Is Seidl's plan optimal for three electrons with a softened Coulomb repulsion?

On a continuous line, the unit cells from x = 0 to 6 have constant densities ρ = A 0.9, B 0.7, C 0.5, D 0.4, E 0.3, F 0.2. Pairs at distance d repel with w = 1/√(d² + 1). V is the least mean repulsion of any plan, a joint distribution of the 3 positions with density ρ.

Bounds on V are rounded outwards (lower ones down, upper ones up), and percentages come from the printed numbers. Numbers after “at least” are rounded down, and those after “within” up, as is the constant κ.

With ∫xρ = 6.6 and ∫x²ρ = 22.20, the mean d² of a pair is at most (22.20 − 43.56/3) = 7.68, which would need a fixed centre of mass. As w is falling and convex in d², V ≥ 1.018.

The running totals of ρ are 0.9, 1.6, 2.1, 2.5, 2.8, 3. Seidl's plan puts particles where they reach t, t + 1 and t + 2, for t uniform in (0, 1), moving linearly through
t | positions | repulsion, at the unrounded positions
0 | 0, 1.14, 2.8 | 1.512
0.1 | 0.11, 1.29, 3 | 1.479
0.5 | 0.56, 1.86, 4 | 1.311
0.6 | 0.67, 2, 4.33 | 1.257
0.8 | 0.89, 2.4, 5 | 1.147
0.9 | 1, 2.6, 5.5 | 1.073
1 | 1.14, 2.8, 6 | 1.017
Integrating over t gives V ≤ 1.289961. The plan would be optimal if w were convex in d, but w is concave below d ≈ 0.707. The tangent at d = 1.28 stays under w down to 0, and using it on that stretch makes w convex and gives V ≥ 1.289687. The two differ because neighbours come within 1.15.

A plan on cell centres becomes a continuous one, with the same distances, when all particles slide together across their cells. This one gives V ≤ 1.351:
probability | cells | d | repulsion, rounded
0.1 | ABC | 1, 2, 1 | 0.707 + 0.447 + 0.707 = 1.861
0.4 | ABD | 1, 3, 2 | 0.707 + 0.316 + 0.447 = 1.470
0.1 | ABE | 1, 4, 3 | 0.707 + 0.243 + 0.316 = 1.266
0.2 | ACE | 2, 4, 2 | 0.447 + 0.243 + 0.447 = 1.137
0.1 | ACF | 2, 5, 3 | 0.447 + 0.196 + 0.316 = 0.959
0.1 | BCF | 1, 4, 3 | 0.707 + 0.243 + 0.316 = 1.266

For a lower bound, take any plan and round each coordinate up or down at random, independently and without bias, to a mesh of spacing h. That adds a variance of h²/6 on average, so if w″ ≤ κ the repulsion rises by at most κh²/6 for each pair, or κh²/2 in all. Here w″ peaks at d² = 1.5, and κ = 0.203 suffices. Whatever the plan, each cell's weight goes equally to its ends, giving node occupations m. So for any potential u on the nodes, the rounded plan costs at least the mesh bound, Σmu + min(repulsion − Σu), minimized over all their configurations. For h = 1, with an optimal u rounded:
x = 0, 1, 2, 3, 4, 5, 6: m = 0.45, 0.8, 0.6, 0.45, 0.35, 0.25, 0.1; u = 0.511, 0.845, 0.845, 0.716, 0.382, 0.177, 0
Rounded down, Σmu is 1.9131 and the minimum is −0.6015, with particles at 0, 1 and 3.

Finer meshes, with upper bounds from sliding plans across cells of side h (the best of which stands for V in gap/V), give
h | nodes | mesh bound | κh²/2, rounded up | V ≥ | V ≤ | gap/V | time
1 | 7 | 1.311 | 0.102 | 1.209 | 1.351 | 11% | 0.02 s
1/2 | 13 | 1.292 | 0.026 | 1.266 | 1.310 | 3.4% | 0.01 s
1/4 | 25 | 1.2896 | 0.0064 | 1.2832 | 1.2949 | 0.91% | 0.02 s
1/8 | 49 | 1.29018 | 0.00159 | 1.28859 | 1.29097 | 0.18% | 0.04 s
1/16 | 97 | 1.29000 | 0.00040 | 1.28960 | 1.29024 | 0.050% | 0.1 s
1/32 | 193 | 1.289953 | 0.000100 | 1.289853 | 1.290039 | 0.014% | 0.7 s

The best of these bounds are 1.289853 ≤ V ≤ 1.289961, so Seidl's plan is within 0.0084%, but not proved optimal. Changing the range in w = 1/√(d² + s), and taking the better of the mesh h = 1/16 and the bounds from Seidl's plan:
s | V ≥ | V ≤ | Seidl's plan | which is
0.25 | 1.4353 | 1.4354 | 1.4354 | optimal, as the tangent at d = 0.64 leaves w unchanged at all its distances
2.25 | 1.1340956 | 1.1343250 | 1.1344224 | too high by at least 0.0085%
9 | 0.78067 | 0.78074 | 0.78657 | too high by at least 0.74%